The saturation field of the Hubbard model on the dimerized zigzag ladder

Spin-½ electrons move on an infinite one-dimensional lattice with sites A and B in each cell. Each cell's bonds, with the far end's cell offset in brackets, are of three types:
  α (strong): A–B, with t = 1
  β (weak): B–A(1), with t = 0.8
  γ (second neighbours): A–A(1), B–B(1), with t = −0.2
Each site has four bonds.

  H = −Σ_bonds t T_ij + Σ_sites U d_i,

with T_ij = Σ_σ (c†_iσ c_jσ + h.c.), n_i = n_i↑ + n_i↓ and d_i = n_i↑ n_i↓. Here U = 16. There is n = 1 electron per site. A field adds −ω times the total Sᶻ. What is the least ω = ω_c at which the state with all spins up is a ground state?

Bounds are rounded outwards (lower ones down, upper ones up), and Lanczos's values of Δ up. Percentages come from the printed bounds.

A lower bound on ω_c. The polarized state cannot hop, and is an eigenstate of H with energy 0 per site. If one flipped spin changes H by Δ, a dilute gas of them wins for ω < −Δ. Apply S⁻_A − S⁻_B, summed over the cells R with phase exp(ikR) at k = 0. Lanczos's recursion from this state has the diagonal elements 0, 16, 16, 16, 16 and squared couplings 6.56, 128/41, 3524/1025, 2624/881. Two vectors give Δ = 8 − √(64 + 6.56) ≤ −0.4000, and further ones −0.4045, −0.4046 and −0.4046.
A larger basis has every configuration, up to translation, that H reaches in a few steps from a flip within one site. With 98 of them, the lowest Δ is about −0.405 at k = 0, −0.400 at π/6, −0.384 at π/3, −0.360 at π/2, −0.327 at 2π/3, −0.290 at 5π/6 and −0.268 at π. At k = 0 the proved bounds are:
steps | configurations | ω_c is at least
1 | 10 | 0.4045
2 | 18 | 0.4046
Going on to 98 configurations adds nothing at this precision.
The flip can also fall apart. A hole at k = 0 changes H by at most −2.2000, and a distant down electron at k = 0 by at most 14.6000, which together prove nothing.

An upper bound. Spread the terms of one cell of H − ωSᶻ − μ Σ n_i over equivalent places in a cluster operator h, or in several (I, II, …). The whole is then a positive sum of symmetric copies of these, so if all spins up is lowest in each, it is an exact ground state. The table has the least ω for which this was proved, with each type of term's total shared equally and with the shares optimized. In equal sharing, each of several clusters counts once for every symmetric copy that it has per cell. All sites are equivalent. Sites are named by position, so B1 is site B of cell 1.
row | sites | bonds | equal weights | optimized | excess over 0.4046 | seconds
(a) | A0 B0; B0 A1; A0 A1 | 1α; 1β; 1γ | 3.314 | 1.131 | 180% | 0.1
(b) | A0 B0 A1 | 1α 1β 1γ | 0.692 | 0.474 | 17% | <0.1
(c) | A0 B0 A1 B1 | 2α 1β 2γ | 0.777 | 0.410 | 1.3% | <0.1
(d) | A0 B0 A1 B1 A2 | 2α 2β 3γ | 0.578 | 0.406 | 0.35% | 0.7
(e) | A0 B0 A1 B1 A2 B2 | 3α 2β 4γ | 0.565 | 0.406 | 0.35% | 0.9
(f) | A0 B0 A1 B1 A2 B2 A3 | 3α 3β 5γ | 0.527 | 0.405 | 0.099% | 5

Row (a), with sites numbered from 1 as listed, has bonds α 12 in I, β 12 in II and γ 12 in III. At ω = 1.14 and μ = 9.418, take
  h on I = −T_12 + 14.546(d_1 + d_2)/2 − 8.951(n_1 + n_2)/2 − 1.032(Sᶻ_1 + Sᶻ_2)/2.
  h on II = −0.8 T_12 + 11.634(d_1 + d_2)/2 − 4.703(n_1 + n_2)/2 − 0.827(Sᶻ_1 + Sᶻ_2)/2.
  h on III = 0.4 T_12 + 5.82(d_1 + d_2)/2 − 5.182(n_1 + n_2)/2 − 0.421(Sᶻ_1 + Sᶻ_2)/2.
All spins up has −9.467, −5.1165 and −5.3925. With Sᶻ lower by ½, 1, 3/2, … the lowest levels exceed that by about 2.06, 0.002, 2.57, 1.03 on I; 1.76, 0.002, 2.17, 0.83 on II; 0.02, 0.005, 0.23, 0.42 on III. So ω_c ≤ 1.14. The table's 1.131 has a separate certificate, not shown, with less rounded coefficients.

Row (b) has bonds α 12, β 23, γ 13. At ω = 0.48 and μ = 8.716, take
  h = −T_12 − 0.8 T_23 + 0.4 T_13 + 7.46 d_1 + 23.597 d_2 + 0.943 d_3 − 4.222 n_1 − 12.237 n_2 − 0.973 n_3 − 0.295 Sᶻ_1 − 0.423 Sᶻ_2 − 0.242 Sᶻ_3.
All spins up has −17.912. The levels exceed that by about 0.002, 0.004, 0.03, 0.22, 0.72, 0.96. So ω_c ≤ 0.48. The table's 0.474 has a separate certificate.

Row (c) has bonds α 12 34, β 23, γ 13 24. At ω = 0.41 and μ = 7.895, take
  h = −(T_12 + T_34)/2 − 0.8 T_23 + 0.4(T_13 + T_24)/2 + 0.237(d_1 + d_4)/2 + 31.763(d_2 + d_3)/2 − 0.017(n_1 + n_4)/2 − 15.773(n_2 + n_3)/2 − 0.249(Sᶻ_1 + Sᶻ_4)/2 − 0.571(Sᶻ_2 + Sᶻ_3)/2.
All spins up has −16.2. The levels exceed that by about 0.003, 0.0004, 0.02, 0.04, 0.23, 0.30, 0.70, 0.82. So ω_c ≤ 0.41.

Row (f) is best, and equal weights reach only 0.527. Result: 0.4046 ≤ ω_c ≤ 0.405. So no larger complex can lie more than 0.0004 per flip below the best of the trial states. The upper bound comes from row (f), by a separate certificate that is not shown.